Band bottom of a centred rectangular array of quantum dots with plane group c2mm

A particle in the infinite continuum has H = −∇²/(4π²) + V. The cell is spanned by perpendicular vectors of lengths 1 and 0.8, with the extra translation (1/2, 1/2). With centres in fractional coordinates, V = −2.5 in discs of radius 0.09 centred at (0.15, 0.15), (0.15, 0.85), (0.35, 0.35) and (0.35, 0.65); and V = 0 elsewhere. Bound its least energy E₀.

Bounds are rounded outwards (lower ones down, upper ones up), and each term in a sum's upper bound is rounded up. Percentage widths come from the printed numbers.

The discs fill f = 8×π×0.09²/0.8 ≈ 0.25447 of the cell. So ⟨V⟩ ≈ −0.6362, its variance is σ² ≈ 1.186, and −2.5 ≤ E₀ ≤ −0.636. Wave vectors are listed in the reciprocal basis, so exp(2πi G·r) is periodic for integers G = (h, j) with h + j even, and |G|² = h² + 1.5625j². The ground state is periodic, and every wave but the constant has kinetic energy t = |G|² ≥ 2.5625. Temple's bound is ⟨V⟩ − σ²/(2.5625 − 2.5 − ⟨V⟩) ≥ −2.34. Capping all those t at 2.5625 lowers H to 2.5625 + V minus 2.5625 times the projector on the constant. So E is a lower bound if 2.5625 + V − E is positive, with harmonic mean at least 2.5625. At E = −1.246 that mean is 1/(0.25447/1.3085 + 0.74553/3.8085) ≈ 2.5626.

The Fourier coefficients are V(G) = V f F S, where F = 2J₁(x)/x at x = 2π|G| × radius, and S is the mean of exp(−2πi G·r) over the centres. Let w sum |V(G)|² over a set of equivalent G, so that by Parseval the w total σ². Off the constant, H ≥ t − 2.5, so by the Schur complement any E below 0.0625 with Σ w/(t − 2.5 − E) ≤ ⟨V⟩ − E is a lower bound. Try E = −0.897, with F and w calculated from unrounded values:

G | count | t | x | F | S | w | w/(t − 1.603) ≤
(1, 1) | 4 | 2.5625 | 0.91 | 0.901 | 0.345 | 0.15687 | 0.1635
(2, 0) | 2 | 4 | 1.13 | 0.848 | −0.309 | 0.05564 | 0.0233
(0, 2) | 2 | 6.25 | 1.41 | 0.770 | −0.309 | 0.0458 | 0.0099
(2, 2) | 4 | 10.25 | 1.81 | 0.643 | 0.095 | 0.00610 | 0.0008
(3, 1) | 4 | 10.5625 | 1.84 | 0.633 | −0.559 | 0.2028 | 0.0227
(1, 3) | 4 | 15.0625 | 2.19 | 0.507 | −0.559 | 0.1302 | 0.0097
(4, 0) | 2 | 16 | 2.26 | 0.483 | −0.809 | 0.1237 | 0.0086
(4, 2) | 4 | 22.25 | 2.67 | 0.338 | 0.25 | 0.0116 | 0.0006

The remaining 0.453, or 38% of σ², has t ≥ 23.0625 and adds at most 0.0212. The total, 0.2603, is under ⟨V⟩ − E ≥ 0.2608, so E₀ ≥ −0.897, which beats −1.246.

In real space, cut out a disc of radius 0.12 around each dot, with a free (Neumann) wall, which can only lower the energy. These don't overlap, and H ≥ 0 between them. At E = −1.446 the radial solution J₀(qr) has q ≈ 6.451, no node, and u′/u ≈ −1.956 at r = 0.09. The outer solution, with decay rate 7.5555 and no slope at the wall, has the lower value −1.959 there. Joined, they make a positive u with Hu ≥ Eu, so E₀ ≥ −1.446, which is no better than −0.897.

Now keep all waves below t = Λ, and write [g] for a function's matrix in them. Schur's bound subtracts ([V²] − [V]²)/(Λ − 2.5 − E) from [V]. Capping the kinetic energy at Λ replaces [V] by [1/(Λ + V − E)]⁻¹ − Λ + E, since a positive g is at least [1/g]⁻¹. Either way, E is a lower bound if t plus that matrix has no eigenvalue below E.

waves | Λ | Ritz (upper) | Schur | capped | width/(⟨V⟩ − E₀) | time
1 | 2.56 | −0.63 | −1.44 | −1.25 | 463% | 2 ms
9 | 10.25 | −0.71 | −0.85 | −0.83 | 90% | 3 ms
23 | 22.25 | −0.755 | −0.786 | −0.784 | 22% | 4 ms
67 | 56.25 | −0.7681 | −0.7739 | −0.7738 | 4.3% | 8 ms
199 | 160 | −0.7698 | −0.7709 | −0.7709 | 0.82% | 45 ms
593 | 478 | −0.77008 | −0.77029 | −0.77029 | 0.16% | 0.8 s

So −0.77029 ≤ E₀ ≤ −0.77008. The table's percentages take ⟨V⟩ − E₀ as 0.13388. From 67 waves on, the width falls about as Λ^−1.5. The Ritz state has kinetic energy 0.14, and 36% of its weight in the discs, which fill 25%.

Second-order perturbation theory has Σw/t ≈ 0.0612 + 0.0139 + 0.0073 + 0.0006 + 0.0192 + 0.0086 + 0.0077 + 0.0005, plus at most 0.0197. Its energy, in [−0.775, −0.755], isn't placed on either side of E₀ by these bounds.

At other strengths:

V scaled by | ⟨V⟩ | capped, one wave | E₀ from 199 waves
−1 | 0.636 | 0.345 | [0.5165, 0.5173]
0.25 | −0.159 | −0.192 | [−0.1673, −0.1671]
1 | −0.636 | −1.246 | [−0.7709, −0.7698]
4 | −2.545 | −8.230 | [−4.596, −4.575]